Adding strictly correlated electrons to 7 sites of a face-centred cubic lattice

A finite lattice model has any number of electrons, at most one per site. With coordinates in units of 1/√2, the sites are A (2,1,0), B (0,0,1), C (1,1,1), D (1,2,2), E (1,4,2), F (1,3,3), G (0,4,3). The Coulomb pair energy 60/r is rounded to w = 60, 42, 35, 30, 27, 23, 20, 19, 18 at squared distances r² = 1, 2, 3, 4, 5, 7, 9, 10, 11. For 0 ≤ x ≤ 0.4 the mean occupations are ρ = A 0.9, B 0.6 + x, C 0.9, D 0.8, E x, F x, G x. A plan is a mixture of configurations (lists of occupied sites) with these means, and V(x) is the least mean repulsion of any plan.

The pair energies are
   B  C  D  E  F  G
A 35 60 35 23 23 18
B    60 35 20 23 19
C       60 27 30 23
D          42 60 35
E             60 60
F                60

Lower bounds. For a potential u on the sites, let c be the least of repulsion minus summed u over the 128 configurations. Averaging over a plan gives V(x) ≥ c + Σ u_i ρ_i(x), a line of slope u_B + u_E + u_F + u_G. Each u below is optimal at the stated x, and a configuration that attains c is in brackets.
1. At x = 0, u = (130, 130, 180, 130, 70, 76, 60) has c = 285 − 570 = −285 (ABCD) and Σuρ = 461 + 336x, so V ≥ 176 + 336x.
2. At x = 0.4, u = (153, 153, 210, 190, 130, 154, 113) has c = 397 − 836 = −439 (ABCDE) and Σuρ = 570.5 + 550x, so V ≥ 131.5 + 550x.
3. Lines 1 and 2 cross at x ≈ 0.21, where u = (152, 149, 206, 186, 111, 132, 95) has c = 380 − 788 = −408 (ABCDG) and Σuρ = 560.4 + 487x, so V ≥ 152.4 + 487x.
4. Lines 1 and 3 cross at x ≈ 0.16, where u = (130, 130, 184, 149, 89, 95, 76) has c = 285 − 593 = −308 (ABCD) and Σuρ = 479.8 + 390x, so V ≥ 171.8 + 390x.
5. Lines 2 and 3 cross at x ≈ 0.33, where u = (153, 150, 207, 187, 112, 133, 95) has c = 397 − 809 = −412 (ABCDE) and Σuρ = 563.6 + 490x, so V ≥ 151.6 + 490x.
6. Lines 1 and 4 cross at x ≈ 0.08, where u = (130, 130, 180, 142, 82, 88, 72) has c = 285 − 582 = −297 (ABCD) and Σuρ = 470.6 + 372x, so V ≥ 173.6 + 372x.
7. Lines 2 and 5 cross at x ≈ 0.34, where u = (153, 150, 207, 187, 130, 151, 113) has c = 397 − 827 = −430 (ABCDE) and Σuρ = 563.6 + 544x, so V ≥ 133.6 + 544x.

Upper bounds. At both ends, and wherever the highest line changes, a plan attains it:
x = 0: 0.4 ACD + 0.2 ABC + 0.2 ABCD + 0.1 ABD + 0.1 BCD costs 0.4·155 + 0.2·155 + 0.2·285 + 0.1·105 + 0.1·155 = 176.
Lines 1 and 6, x = 2.4/36 = 1/15: 1/3 ACD + 4/15 ABCD + 0.1 ABD + 0.1 BCD + 1/15 ABCE + 1/15 ABCF + 1/15 ABCG costs (1/3)·155 + (4/15)·285 + 0.1·105 + 0.1·155 + (1/15)·225 + (1/15)·231 + (1/15)·215 = 198.4.
Lines 6 and 4, x = 1.8/18 = 0.1: 0.3 ABCD + 0.3 ACD + 0.1 ABCE + 0.1 ABCF + 0.1 ABDG + 0.1 BCD costs 0.3·285 + 0.3·155 + 0.1·225 + 0.1·231 + 0.1·177 + 0.1·155 = 210.8.
Lines 4 and 3, x = 19.4/97 = 0.2: 0.4 ABCD + 0.2 ABCF + 0.2 ACDG + 0.1 ABDE + 0.1 BCDE costs 0.4·285 + 0.2·231 + 0.2·231 + 0.1·190 + 0.1·244 = 249.8.
Lines 3 and 5, x = 0.8/3 = 4/15: 4/15 ABCDG + 0.2 ABCD + 0.2 ABCF + 2/15 ACDE + 0.1 BCDE + 1/15 ABDF + 1/30 ABDE costs (4/15)·380 + 0.2·285 + 0.2·231 + (2/15)·247 + 0.1·244 + (1/15)·211 + (1/30)·190 = 4234/15.
Lines 5 and 7, x = 18/54 = 1/3: 1/3 ABCDG + 0.2 ABCDE + 0.2 ABCF + 0.1 ABDF + 0.1 BCDE + 1/30 ACDE + 1/30 ACDF costs (1/3)·380 + 0.2·397 + 0.2·231 + 0.1·211 + 0.1·244 + (1/30)·247 + (1/30)·268 = 4724/15.
Lines 7 and 2, x = 2.1/6 = 0.35: 0.35 ABCDG + 0.2 ABCDE + 0.15 ABCF + 0.1 ABDF + 0.1 BCDE + 0.05 ABCEF + 0.05 ACDF costs 0.35·380 + 0.2·397 + 0.15·231 + 0.1·211 + 0.1·244 + 0.05·361 + 0.05·268 = 324.
x = 0.4: 0.4 ABCDG + 0.2 ABCDE + 0.2 ABCEF + 0.1 ABDF + 0.1 BCDF costs 0.4·380 + 0.2·397 + 0.2·361 + 0.1·211 + 0.1·268 = 351.5.
Mixing neighbouring plans attains it in between, so V is exact throughout. Its greatest sag below its end-to-end chord is 13.95, and relative to that the largest gap was 56% with 2 lines, 30% with 3, 2.9% with 4 or 5 and 0.65% with 6.

At a kink two potentials are optimal, so their difference stops a combination of counts n from fluctuating:
x | slope | in every optimal plan
1/15 | 336 → 372 | n(DEFG) = 1
0.1 | 372 → 390 | 7n(DEF) + 4n(CG) = 11
0.2 | 390 → 487 | 37n(DF) + 22n(ACE) + 19n(BG) = 100, and also n(BG) = 1
4/15 | 487 → 490 | n(ABCDEF) = 4
1/3 | 490 → 544 | n(EFG) = 1
0.35 | 544 → 550 | n(BCDF) = 3
For any bias b between 390 and 487, V(x) − bx is least at x = 0.2. Of the slope's overall rise of 214, the kink where the total number is sharp carries 97 at x = 0.2 (four electrons).